Consistent marginals for the spin-½ XXZ comb

Each cell n ∈ ℤ has spins aₙ and bₙ of length ½ (ħ = 1), and

H = Σₙ [aˣₙaˣₙ₊₁ + aʸₙaʸₙ₊₁ + 0.25 aᶻₙaᶻₙ₊₁ + 1.5 (aˣₙbˣₙ + aʸₙbʸₙ) + 0.375 aᶻₙbᶻₙ].

Bound the ground-state energy per cell, e, by requiring a cluster's density matrix to look translation invariant.

Gaps and percentages come from the printed, rounded numbers, unless stated otherwise.

On the consecutive sites a₁, b₁, a₂, b₂, a₃ (written a₁…a₃), sharing each term equally among its copies gives

K = (1/2) (aˣ₁aˣ₂ + aʸ₁aʸ₂ + aˣ₂aˣ₃ + aʸ₂aʸ₃) + (1/8) (aᶻ₁aᶻ₂ + aᶻ₂aᶻ₃) + (3/4) (aˣ₁bˣ₁ + aʸ₁bʸ₁ + aˣ₂bˣ₂ + aʸ₂bʸ₂) + (3/16) (aᶻ₁bᶻ₁ + aᶻ₂bᶻ₂),

whose translates add up to H. The sectors of K begin at −0.9533 for total Sᶻ = ±½ (10 states), −0.565 for ±3/2 (5) and 0.15625 for ±5/2 (1). So e ≥ −0.9533 (bounds are verified and rounded outwards). Averaged over translations, the true state has the same reduced density matrix (marginal) on a₁b₁a₂ and a₂b₂a₃, and minimizing ⟨K⟩ under that condition raises the bound to −0.9300. To see what matters, each row below requires one more operator to have the same mean on all its copies in the cluster. Each was picked for its gain and simplicity, from up to 13 tried at that step.

operator | copies' means in the previous optimal density matrix | e ≥ | part of the full gain so far | lost if only this row is dropped (from unrounded values)
aˣₙbˣₙ + aʸₙbʸₙ | −0.476, −0.407 | −0.9330 | 87% | 46%
bˣₙaˣₙ₊₁ + bʸₙaʸₙ₊₁ | 0.147, 0.183 | −0.9313 | 94% | 7%
aᶻₙaᶻₙ₊₁ | −0.031, −0.036 | −0.9312 | 95% | 4%
aˣₙaˣₙ₊₁ + aʸₙaʸₙ₊₁ | −0.179, −0.172 | −0.9304 | 98% | 3%

The multipliers of these conditions add terms that cancel between translates. Rounded, they give the certificate

K′ = 0.3 (aˣ₁aˣ₂ + aʸ₁aʸ₂) + 0.7 (aˣ₂aˣ₃ + aʸ₂aʸ₃) + 0.3 aᶻ₁aᶻ₂ − 0.05 aᶻ₂aᶻ₃ + 0.1 (aˣ₁bˣ₁ + aʸ₁bʸ₁) + 1.4 (aˣ₂bˣ₂ + aʸ₂bʸ₂) + 0.1875 aᶻ₁bᶻ₁ + 0.1875 aᶻ₂bᶻ₂ − 0.3 (bˣ₁aˣ₂ + bʸ₁aʸ₂) + 0.3 (bˣ₂aˣ₃ + bʸ₂aʸ₃).

The sectors of K′ begin at −0.9308 for total Sᶻ = ±½, −0.770 for ±3/2 and 0.15625 for ±5/2. So e ≥ −0.9308. The last row's −0.9304 uses the multipliers before rounding, and the full −0.9300 uses all the conditions, in separate certificates.

Matrix-product states of bond dimension χ give e ≤ −0.879 (χ = 2), −0.9143 (χ = 4) and −0.9148 (χ = 8 to 32). The best product state found has −0.6250, so the correlation energy is about 0.2898. The table's three lower bounds impose no condition, equal means for the terms of H, and equal marginals. The gap from the third to −0.9148 is given relative to the correlation energy.

best cluster tried of each length | states | no condition | terms of H | marginals | gap | time
a₁b₁a₂ | 8 | −0.989 | −0.989 | −0.989 | 26% | 0.4 s
a₁…b₂ | 16 | −0.989 | −0.989 | −0.989 | 26% | 0.04 s
a₁…a₃ | 32 | −0.9533 | −0.932 | −0.9300 | 5.2% | 0.07 s
b₁…a₄ | 64 | −0.9533 | −0.932 | −0.930 | 5.2% | 0.07 s
a₁…a₄ | 128 | −0.941 | −0.9210 | −0.9197 | 1.7% | 0.1 s
a₁…b₄ | 256 | −0.939 | −0.9210 | −0.9197 | 1.7% | 0.3 s
a₁…a₅ | 512 | −0.935 | −0.9175 | −0.9166 | 0.62% | 2 s

Hence −0.9166 ≤ e ≤ −0.9148. The lower bound comes from the marginals on a₁…a₅, by a separate certificate that is not printed. On a₁…a₅, operators outside H close 33% of the gap left at −0.9175.

uncertified mean | optimum on 5 spins | on 9 | trial state
aˣₙaˣₙ₊₁ + aʸₙaʸₙ₊₁ | −0.172 | −0.143 | −0.136
aᶻₙaᶻₙ₊₁ | −0.033 | −0.028 | −0.027
aˣₙbˣₙ + aʸₙbʸₙ | −0.449 | −0.458 | −0.461
aᶻₙbᶻₙ | −0.203 | −0.211 | −0.214
bˣₙaˣₙ₊₁ + bʸₙaʸₙ₊₁ | 0.160 | 0.133 | 0.126

The optimum has entropy 1.00 bits on a₁…a₃ but 1.26 on a₁b₁a₂, a drop that no translation-invariant state can have. On a₁…a₅ the drop is 0.27 bits.

With coefficient g on O = aᶻₙbᶻₙ, equal marginals within a₁…b₄ and freshly optimized trial states with χ ≤ 16 give:

g | e ≥ | e ≤ | product state | gap | ⟨O⟩ at the optimum | in the trial state
0.1875 | −0.8815 | −0.8754 | −0.6250 | 2.4% | −0.199 | −0.207
0.375 | −0.9197 | −0.9148 | −0.6250 | 1.7% | −0.208 | −0.214
0.5625 | −0.9594 | −0.9556 | −0.6250 | 1.1% | −0.215 | −0.220
0.75 | −1.0004 | −0.9972 | −0.6250 | 0.86% | −0.221 | −0.225
1.125 | −1.0849 | −1.0827 | −0.6250 | 0.48% | −0.229 | −0.231